Three proposed lower bounds for three attracting masses, 1, 2 and 2

In the 3D continuum (ħ = 1), three particles with masses 1, 2 and 2 have
H = p₁²/2 + p₂²/4 + p₃²/4 − 1/r₁₂ − 1/r₁₃ − 3/r₂₃.
E is the bottom of the spectrum at zero total momentum, with no exchange symmetry imposed.
Test these claims.
(a) With reduced masses 2/3, 2/3 and 1, no pair can lie below its own ground state, so E ≥ −1/3 − 1/3 − 9/2.
(b) Replace each −g/r by its tangent in r², −3g/(2d) + gr²/(2d³), with g/d³ = 0.4mᵢmⱼ. All six modes then have frequency √2, so E ≥ 3√2 − 1.5·(0.8^(1/3) + 0.8^(1/3) + 14.4^(1/3)).
(c) The local energy of exp(−r₁₂/3 − r₁₃/3 − 3r₂₃/2) is at least its value for a large triangle, where the 1/r terms vanish and no cosine exceeds 1: E ≥ (−1/3 − 1/3 − 9/2 − 4/9 − 1 − 1)/4.

Final and intermediate bounds are rounded outwards (lower ones down, upper ones up) unless marked otherwise, with their coefficients rounded in the safe direction. The gap comes from the printed bounds.

1. A trial state. Any state's mean energy bounds E from above. Put r₁₂ = x + y, r₁₃ = x + z, r₂₃ = y + z, with volume r₁₂r₁₃r₂₃ dx dy dz. For the weight exp(−αx − βy − γz), let Π = αβγ. In units of 1/Π³, the overlap (the integral of 1) is 2(α + β + γ)(αβ + αγ + βγ) − 4Π, and the integral of 1/r₁₂ is 2α²β² + (α + β + γ)Π. By parts, ψ = e^(−F) has ⟨p²⟩ = ⟨∇²F⟩/2. Take ψ = exp(−r₁₂/2 − r₁₃/2 − 2r₂₃).
ψ² has (α, β, γ) = (2, 5, 5), Π = 50 and overlap 2·12·45 − 4·50 = 880. 1/r₁₂ gives 2·10² + 600 = 800, 1/r₁₃ gives 2·10² + 600 = 800 and 1/r₂₃ gives 2·25² + 600 = 1850.
Then p₁² gives (1/2)·800 + (1/2)·800 = 800, p₂² gives (1/2)·800 + 2·1850 = 4100 and p₃² gives (1/2)·800 + 2·1850 = 4100. The kinetic energy is (1/2)·800 + (1/4)·4100 + (1/4)·4100 = 2450 and the net attraction is 800 + 800 + 3·1850 = 7150.
Multiplying the exponents by λ gives ⟨H⟩ ≤ 2.7841λ² − 8.125λ. At λ ≈ 1.459, E ≤ −8.125²/(4·2.7841) ≤ −5.927.

2. A bound that holds. Each of these momenta is conjugate to its pair's separation, and is squared using p₁ + p₂ + p₃ = 0:
k₁₂ = 0.9p₁ − p₂/10, k₁₂² = 0.9p₁² + p₂²/10 − 0.09p₃²
k₁₃ = 0.9p₁ − p₃/10, k₁₃² = 0.9p₁² − 0.09p₂² + p₃²/10
k₂₃ = p₂/2 − p₃/2, k₂₃² = −p₁²/4 + p₂²/2 + p₃²/2
The kinetic energy is at least 0.346k₁₂² + 0.346k₁₃² + 0.493k₂₃², term by term:
p₁²: 0.9·0.346 + 0.9·0.346 − (1/4)·0.493 ≤ 1/2
p₂²: 0.1·0.346 − 0.09·0.346 + (1/2)·0.493 ≤ 1/4
p₃²: −0.09·0.346 + 0.1·0.346 + (1/2)·0.493 ≤ 1/4
As ak² − g/r ≥ −g²/(4a), E ≥ −(2/0.346 + 9/0.493)/4 ≥ −6.009.

3. The claims.
(a) comes to −5.167 (rounded down), and is false: the trial state lies at least 0.76 below it. At zero total momentum the pairs' kinetic energies add up to the total only with the weights (mᵢ + mⱼ)/5, which are 3/5, 3/5 and 4/5.
(b) comes to −2.192 (rounded down), and is false: the trial state lies at least 3.735 below it. −1/r is concave in r², so its tangents lie above it, and the number is an upper bound.
(c) comes to −1.903 (rounded down), and is false: the trial state lies at least 4.024 below it. Those exponents are half the cusp values, so −1/(2r₁₂) − 1/(2r₁₃) − 3/(2r₂₃) is left over and the local energy has no lower bound.

Result: −6.009 ≤ E ≤ −5.927. The gap is 1.4% of the trial state's total binding, 5.927.